Quantum Max Cut on a tree with 10 vertices

On 10 qubits, hᵢⱼ = (1 − SWAPᵢⱼ)/2 projects on a singlet. Bound the top eigenvalue λ of Σ hᵢⱼ over the 9 edges 1–2, 2–3, 3–4, 3–10, 5–6, 6–7, 6–10, 8–9, 9–10.

Bounds are rounded outwards (lower ones down, upper ones up). Percentages come from the printed bounds, and the share of λ that the matching achieves is rounded down.

Any state's score bounds λ from below. A maximum cut, {1,3,6,9} | {2,4,5,7,8,10}, takes every edge, and scores 9/2 as a product state. Singlets on the matching 1–2, 3–10, 6–7, 8–9 leave 1/4 on the other edges, and score 4 + 5/4 = 5.25.

From above, a star of d edges has Σh ≤ (d+1)/2, so the positive parts of 2⟨h⟩ − 1 form a fractional matching. Its dual, yᵢ + yⱼ ≥ 1 with y = 1 on {1,3,6,9} (0 elsewhere), gives λ ≤ (9 + 4)/2 = 6.5.

Squares of Hermitian operators are nonnegative, and expand by h² = h and {hᵢⱼ, hᵢₖ} = (hᵢⱼ + hᵢₖ − hⱼₖ)/2.
  (5 − 4h₁,₂ − 2h₂,₃)² = 25 − 20h₁,₂ − 12h₂,₃ − 4h₁,₃, weight 3
  (5 − h₂,₃ − 3(h₃,₄ + h₃,₁₀))² = 25 − 6h₂,₃ − 15(h₃,₄ + h₃,₁₀) − 1.5(h₂,₄ + h₂,₁₀) − 4.5h₄,₁₀, weight 4
  (2 − (h₅,₆ + h₆,₇ + h₆,₁₀))² = 4 − 2(h₅,₆ + h₆,₇ + h₆,₁₀) − 0.5(h₅,₇ + h₅,₁₀ + h₇,₁₀), weight 30
  (3 − 2(h₈,₉ + h₉,₁₀))² = 9 − 6(h₈,₉ + h₉,₁₀) − 2h₈,₁₀, weight 10
The weighted sum is ≥ 0, with constant 3×25 + 4×25 + 30×4 + 10×9 = 385. Dropping non-edges, each coefficient of −h should reach 60:
  1–2: 3×20 = 60
  2–3: 3×12 + 4×6 = 60
  3–4: 4×15 = 60
  3–10: 4×15 = 60
  5–6, 6–7: 30×2 = 60
  6–10: 30×2 = 60
  8–9: 10×6 = 60
  9–10: 10×6 = 60
So λ ≤ 385/60 < 6.4167.

Diagonalization certifies 6.1990 ≤ λ ≤ 6.1991. Measured from the lower end, the stars are 4.9% off and these squares 3.5%. At level k of a hierarchy, a semidefinite program finds the best sum of squares of degree-k polynomials in Paulis or swaps:
  Pauli level 1 (37 moments): λ ≤ 9.0001, 45% off
  swap level 1 (471 moments, 0.1 s): λ ≤ 6.2430, 0.71% off
  Pauli level 2 (471 moments, 0.2 s): λ ≤ 6.2117, 0.20% off
  swap level 1 plus products of two edges (734 moments, 0.3 s): λ ≤ 6.2002, 0.019% off

Uncertified ⟨h⟩ at swap level 1 (in brackets, the top eigenstate), for one edge of each symmetry class: 0.93 (0.94) on 1–2, 0.49 (0.48) on 2–3, 0.80 (0.82) on 3–4, 0.60 (0.56) on 3–10, 0.70 (0.70) on 5–6, 0.57 (0.54) on 6–10, 0.84 (0.86) on 8–9, 0.61 (0.58) on 9–10. The relaxation puts 4.003 on the 10 pairs within {1,2,3,4,10}, where a total spin ≥ 1/2 allows (5 − 1)(5 + 3)/8 = 4. That constraint alone gains almost nothing.

Total spin 5 scores 0. For each lower total spin S, the top eigenvalue, and its bound from swap level 1 with ⟨hS²⟩ = S(S+1)⟨h⟩ imposed:
  S = 4, irrep [9,1], dimension 10 − 1 = 9: 2.448; bound 2.448
  S = 3, irrep [8,2], dimension 45 − 10 = 35: 4.192; bound 4.304
  S = 2, irrep [7,3], dimension 120 − 45 = 75: 5.485; bound 5.647
  S = 1, irrep [6,4], dimension 210 − 120 = 90: 6.199; bound 6.241
  S = 0, irrep [5,5], dimension 252 − 210 = 42: 5.960; bound 6.020
Only S = 1 has a bound reaching λ.

By the printed squares alone, the matching achieves 5.25/6.4167 ≥ 81.8% of λ.